A particle in a wavy disc with the harmonics 1, 2 and 6

A hard wall follows (1.25ρ cos t, ρ sin t), with ρ = 1 + 0.3 cos t − 0.1 cos 2t + 0.05 cos 6t. Bound the lowest eigenvalue λ of the continuum −∇² inside.

Bounds, including those on the sums u and v, are rounded outwards (lower ones down, upper ones up). Percentages come from the printed bounds.

The area is 1.3140625π, so Faber–Krahn gives λ ≥ 4.400. In polar coordinates, these two sums solve −∇²ψ = k²ψ exactly, for k = 2.07 and 2.15:

u = J₀(2.07r) + 0.68 J₁(2.07r) cos θ + 0.11 J₂(2.07r) cos 2θ + 0.28 J₃(2.07r) cos 3θ − 0.97 J₄(2.07r) cos 4θ + 1.1 J₅(2.07r) cos 5θ + 7.6 J₆(2.07r) cos 6θ
v = J₀(2.15r) + 0.83 J₁(2.15r) cos θ + 0.55 J₃(2.15r) cos 3θ − 1.5 J₄(2.15r) cos 4θ + 2.5 J₅(2.15r) cos 5θ + 4 J₆(2.15r) cos 6θ

Along the part of the wall that symmetry doesn't repeat, with each term rounded to four decimals and left out if that gives zero:

t | r, θ | u on the wall | v on the wall
0° | 1.563, 0.0° | −0.3289 + 0.1683 + 0.0530 + 0.0976 − 0.1597 + 0.0646 + 0.1288 = 0.0237 | −0.3567 + 0.1628 + 0.2022 − 0.2746 + 0.1711 + 0.0825 = −0.0127
15° | 1.486, 12.1° | −0.2846 + 0.2064 + 0.0488 + 0.0727 − 0.0916 + 0.0259 + 0.0296 = 0.0072 | −0.3187 + 0.2140 + 0.1517 − 0.1583 + 0.0687 + 0.0190 = −0.0236
30° | 1.383, 24.8° | −0.2101 + 0.2398 + 0.0343 + 0.0214 + 0.0177 − 0.0217 − 0.0576 = 0.0238 | −0.2509 + 0.2629 + 0.0451 + 0.0307 − 0.0579 − 0.0372 = −0.0073
45° | 1.372, 38.7° | −0.2012 + 0.2104 + 0.0116 − 0.0344 + 0.0978 − 0.0365 − 0.0398 = 0.0079 | −0.2426 + 0.2317 − 0.0723 + 0.1700 − 0.0975 − 0.0257 = −0.0364
60° | 1.335, 54.2° | −0.1698 + 0.1678 − 0.0165 − 0.0710 + 0.0795 + 0.0005 + 0.0456 = 0.0361 | −0.2130 + 0.1874 − 0.1499 + 0.1386 + 0.0014 + 0.0295 = −0.0060
75° | 1.186, 71.5° | −0.0258 + 0.1097 − 0.0386 − 0.0481 − 0.0185 + 0.0198 + 0.0105 = 0.0090 | −0.0729 + 0.1277 − 0.1025 − 0.0324 + 0.0532 + 0.0068 = −0.0201
90° | 1.050, 90.0° | 0.1251 − 0.0429 − 0.0443 − 0.0147 = 0.0232 | 0.0786 − 0.0782 − 0.0096 = −0.0092
105° | 1.028, 108.5° | 0.1510 − 0.1221 − 0.0334 + 0.0346 − 0.0113 − 0.0103 + 0.0047 = 0.0132 | 0.1049 − 0.1462 + 0.0744 − 0.0199 − 0.0279 + 0.0031 = −0.0116
120° | 1.015, 125.8° | 0.1665 − 0.2261 − 0.0130 + 0.0388 + 0.0315 − 0.0002 + 0.0099 = 0.0074 | 0.1207 − 0.2713 + 0.0835 + 0.0556 − 0.0004 + 0.0065 = −0.0054
135° | 0.892, 141.3° | 0.3132 − 0.3090 + 0.0077 + 0.0129 + 0.0223 + 0.0052 − 0.0036 = 0.0487 | 0.2717 − 0.3763 + 0.0280 + 0.0396 + 0.0141 − 0.0023 = −0.0252
150° | 0.763, 155.2° | 0.4667 − 0.3506 + 0.0180 − 0.0053 + 0.0022 + 0.0014 − 0.0020 = 0.1304 | 0.4318 − 0.4322 − 0.0115 + 0.0039 + 0.0039 − 0.0013 = −0.0054
165° | 0.770, 167.9° | 0.4588 − 0.3785 + 0.0256 − 0.0162 − 0.0095 − 0.0013 + 0.0007 = 0.0796 | 0.4235 − 0.4665 − 0.0352 − 0.0170 − 0.0036 + 0.0005 = −0.0983
180° | 0.813, 180.0° | 0.4084 − 0.3921 + 0.0305 − 0.0232 − 0.0175 − 0.0034 + 0.0034 = 0.0061 | 0.3708 − 0.4814 − 0.0503 − 0.0312 − 0.0093 + 0.0022 = −0.1992

A fine grid with a bound on the second derivative proves u ≥ 0.0059 and v ≤ −0.0033 on the whole wall. As v(0) = 1, a nodal domain of v lies inside, so λ ≤ 2.15² = 4.6225. If u were negative somewhere inside, that nodal domain would have the level 2.07², and so by Faber–Krahn an area of at least 1.349π. The area 1.3140625π is too small. So u is positive, and by Barta λ ≥ 2.07² = 4.2849, which falls short of the first bound. Linear programs for the coefficients, which must leave a margin for the gaps in the grid, give:

highest order | lower | upper | gap/upper | time
0 | 2.36 | none found | – | 0.2 s
1 | 3.66 | 5.27 | 31% | 0.4 s
2 | 3.90 | 4.90 | 20% | 0.4 s
4 | 4.01 | 4.88 | 18% | 0.6 s
7 | 4.33 | 4.59 | 5.7% | 0.9 s
11 | 4.40 | 4.55 | 3.3% | 1.4 s
17 | 4.42 | 4.54 | 2.6% | 2.1 s

The best lower bound, 4.42, beats Faber–Krahn by 0.45%.